Proving the ground-state spin of a triangle of two-orbital ions with four electrons as the crystal field varies

The cluster has six orbitals and four electrons, with model parameters in eV:
- ions A, B and C: orbitals a and b at ε = 0; U = 5, J = 0.8
Each atom has Σ εᵢnᵢ + U Σ nᵢ↑nᵢ↓, plus Kanamori's (U − 5J/2)nᵢnⱼ − 2J Sᵢ·Sⱼ + J(c†ᵢ↑c†ᵢ↓cⱼ↓cⱼ↑ + h.c.) for each pair of its orbitals. The hopping −t Σσ (c†ᵢσ cⱼσ + h.c.) has t = 0.4 for A(a)–B(a), B(a)–C(a) and A(a)–C(a); t = 0.1 for A(b)–B(b), B(b)–C(b) and A(b)–C(b).

Let H(λ) be this Hamiltonian with λ eV added to the levels of A(b), B(b) and C(b). E(S) is the finite model's lowest energy with four electrons and total spin S. Which spin is lowest at each point of 0 ≤ λ ≤ 1?

Lower bounds are rounded down (after a tiny safety margin that can shift even round values), intervals where the spin is proved are rounded inwards, and those that contain a crossing outwards. Percentages come from the printed intervals.

Values on a grid prove nothing in between, but each E is a minimum of functions linear in λ, and so is concave. It therefore lies above the chord through any two lower bounds, between their points, and below the straight line ⟨H(λ)⟩ of any one trial state, whose slope is that state's occupation of the raised orbitals. The lower bounds below come from verified Cholesky factorizations (the numbers of multiplets are 105 for S = 0, 105 for S = 1 and 15 for S = 2; 0.2 s in all), and the lines from the lowest state at each point, rounded upwards.

λ | E(0) ≥ | line above E(0) | E(1) ≥ | line above E(1) | E(2) ≥ | line above E(2)
0 | 1.8437 | 1.8438 + 2.0066λ | 1.8768 | 1.8769 + 2.0071λ | 1.7999 | 1.8001 + 3.0001λ
0.2 | 2.2448 | 1.844 + 2.0049λ | 2.2781 | 1.8771 + 2.0056λ | 2.3999 | 1.8001 + 3.0001λ
0.38 | 2.6056 | 1.8443 + 2.0038λ | 2.6155 | 2.2337 + 1.0051λ | 2.7799 | 2.4001 + 1.0001λ
0.4 | 2.6457 | 1.8443 + 2.0037λ | 2.6356 | 2.2338 + 1.005λ | 2.7999 | 2.4001 + 1.0001λ
0.5 | 2.7553 | 2.2509 + 1.009λ | 2.7361 | 2.234 + 1.0044λ | 2.8999 | 2.4001 + 1.0001λ
1 | 3.2588 | 2.2535 + 1.0054λ | 3.2378 | 2.2352 + 1.0027λ | 3.3999 | 2.4001 + 1.0001λ

Between λ = 0 and 0.2, the chord under E(0) minus the line 1.8001 + 3.0001λ above E(2) goes from 0.0436 to −0.15532, which gives S = 2 from 0 up to 0.0438. Between λ = 0.2 and 0, the chord under E(2) minus the line 1.844 + 2.0049λ above E(0) goes from 0.15492 to −0.0441, which gives S = 0 from 0.2 down to 0.045. Between λ = 0.4 and 0.38, the chord under E(0) minus the line 2.2338 + 1.005λ above E(1) goes from 0.0099 to −0.0101, which gives S = 1 from 0.4 down to 0.391. The points were chosen one at a time, each near the middle of a long stretch that was still open. Using every interval's chords and the lines from its two ends, they decide this much:

point added | proved | share of the range left open
0 and 1 | S = 2 on (0, 0.02); S = 1 on (0.95, 1) | 93%
0.5 | S = 2 on (0, 0.03); S = 1 on (0.48, 1) | 45%
0.2 | S = 2 on (0, 0.04); S = 0 on (0.05, 0.26); S = 1 on (0.48, 1) | 23%
0.4 | S = 2 on (0, 0.043); S = 0 on (0.045, 0.352); S = 1 on (0.391, 1) | 4.1%
0.38 | S = 2 on (0, 0.0438); S = 0 on (0.0442, 0.3898); S = 1 on (0.3901, 1) | 0.070%

The quintet and the singlet cross somewhere in 0.0438 ≤ λ ≤ 0.0442. At λ = 0 their lines' slopes are 3.0001 and 2.0066, so raising λ favours the singlet. The singlet and the triplet cross somewhere in 0.3898 ≤ λ ≤ 0.3901. At λ = 0.38 their lines' slopes are 2.0038 and 1.0051, so raising λ favours the triplet.